Two biased qubits with XX coupling, and one mode with transverse coupling

With Pauli matrices X, Y, Z and an untruncated oscillator a, in units of a's quantum,
H = 0.1(X₁ + X₂) + 1.5(Z₁ + Z₂) − 0.25X₁X₂ + a†a + 0.8(X₁ − X₂)(a + a†).
Bound the ground energy E from below, by sums of squares and by constraints on the ground state's moments.

Bounds are rounded outwards (lower ones down, upper ones up). Gaps and percentages come from the printed numbers, unless stated otherwise.

H is real and commutes with the relabelling (2 → 1, 1 → 2, a → −a). A Ritz state with up to 16 quanta gives E ≤ −3.51210354, which is S ≈ 0.494 below the uncoupled level at −3.018. Dropping the square A†A with A = 0.8(X₁ − X₂) + a leaves −1.28 + 0.1(X₁ + X₂) + 1.5(Z₁ + Z₂) + 1.03X₁X₂, so E ≥ −4.4552, a gap of 1.9 S.

Any other squares A†A may be dropped too, if what remains acts on the qubits alone. Letting A combine a, a† and qubit operators of the same symmetry gives −3.6092, closing 90% of that gap. Further terms in A, the best pair first, with the runners-up in brackets:
X₁X₂a and X₁X₂a†: −3.5206, 99% closed (in their place, the pair with Z₁Z₂a would reach about −3.5538 and that with Y₁Y₂a −3.5671).
Y₁Y₂a and Y₁Y₂a†: −3.5152, 99.7% closed (in their place, the pair with Z₁Z₂a would reach about −3.5152 and that with (X₁a + X₂a) −3.5205).

Pruned and rounded, such a certificate is H = R + Σ Qᵢⱼvᵢ†vⱼ, with Q positive semidefinite and given by its lower triangle:
v = (X₁ − X₂, i(Y₁ − Y₂), i(Y₁Z₂ − Z₁Y₂), a, a†, X₁X₂a, X₁X₂a†),
Q = [0.653; −0.464, 0.359; −0.04, 0.043, 0.011; 0.42, −0.274, −0.013, 0.371; 0.336, −0.274, −0.038, 0.162, 0.225; −0.327, 0.204, 0.006, −0.156, −0.156, 0.273; 0.283, −0.204, −0.019, 0.156, 0.156, −0.162, 0.131].
Expanding reproduces H's terms with oscillators, here up to adjoints and relabelling:
X₁a: 0.42 + 0.336 + 0.327 − 0.283 = 0.8
a†a: 0.371 + 0.225 + 0.273 + 0.131 = 1
iY₁a: 0.274 − 0.274 = 0
X₁Z₂a: 0.204 − 0.204 = 0
iY₁Z₂a: 0.013 − 0.038 + 0.006 + 0.019 = 0
a²: 0.162 − 0.162 = 0
X₁X₂a²: 0.156 − 0.156 = 0
X₁X₂a†a: −2·0.156 + 2·0.156 = 0
What remains is R = −2.402 + 0.1(X₁ + X₂) + 0.486(Z₁ + Z₂) + 0.766X₁X₂ + 0.558Y₁Y₂ − 0.16Z₁Z₂, whose lowest eigenvalue gives E ≥ −3.566. This short version closes 94% of the first gap.

Allowing every A that is linear in the oscillator is the same as minimizing ⟨H⟩ over moments of degree 2 with all ⟨A†A⟩ ≥ 0, and gives −3.51297. An eigenstate also has ⟨[H, O]⟩ = 0, which that optimum violates. Of the most violated cases, these four gain most, with shares from unrounded bounds:
[H, X₁a] = −0.8 + 0.8X₁X₂ − X₁a + 3iY₁a has the mean 0.0060. Imposed alone, it closes 3.9% of what is left.
[H, X₁X₂a²] = 1.6(X₁a − X₂a) − 2X₁X₂a² + 3i(X₁Y₂a² + Y₁X₂a²) has the mean −0.018. Imposed alone, it closes under 1% of what is left.
[H, iY₁Z₂a] = −0.8(Y₁Y₂ + Z₁Z₂) + 3X₁Z₂a + 0.2(Y₁Y₂a − Z₁Z₂a) − iY₁Z₂a − 1.6(Y₁Y₂a² + Y₁Y₂a†a + Z₁Z₂a² + Z₁Z₂a†a) has the mean 0.0059. Imposed alone, it closes under 1% of what is left.
[H, X₁a²] = −1.6a + 1.6X₁X₂a − 2X₁a² + 3iY₁a² has the mean −0.0020. Imposed alone, it closes under 1% of what is left.
A ground state has ⟨O†[H, O]⟩ ≥ 0 as well, since O cannot lower its energy. One case limits the fourth moment:
O = a²: ⟨1.6(X₁a†²a − X₂a†²a) + 2a†²a²⟩ ≤ 0.

In the table O runs over the products whose commutator fits the degree, and ⟨Oᵢ†[H, Oⱼ]⟩ is a positive matrix.
constraints | moments | lower bound | gap/S | time
degree 2: squares | 29 | −3.51297 | 0.0018 | 9 ms
and [H, O] | 29 | −3.51241 | 6.2e-4 | 10 ms
and O†[H, O] | 29 | −3.51221 | 2.2e-4 | 30 ms
degree 4: squares alone | 68 | −3.51297 | 0.0018 | 30 ms
and O†[H, O] for O = a² | 68 | −3.51221 | 2.2e-4 | 20 ms
and [H, O] | 68 | −3.512137 | 6.8e-5 | 30 ms
and O†[H, O] | 68 | −3.51210448* | 1.9e-6 | 0.2 s
*Proved, but the solver was too inaccurate to tell whether these constraints give more.
Squares of degree 4 alone gain nothing, as their quartic terms cannot cancel. The solver's residuals are bounded with the ground state's ‖aᵏψ‖ ≤ 1.6ᵏ, which follows from taking those powers for O. Maximizing ⟨H⟩ under the last row's constraints gives E ≤ −3.5120999 with no trial state.

With ⟨H⟩ held below the Ritz bound, the sixth row encloses these moments of the equal mixture of ground states:
moment | first row's optimum (uncertified) | proved
⟨X₁⟩ | −0.039 | [−0.0386, −0.0382]
⟨Z₁⟩ | −0.782 | [−0.783, −0.781]
⟨X₁X₂⟩ | −0.331 | [−0.338, −0.334]
⟨X₁a⟩ | −0.621 | [−0.626, −0.622]
⟨a²⟩ | 0.994 | [0.995, 1.002]
⟨a†a⟩ | 0.746 | [0.750, 0.758]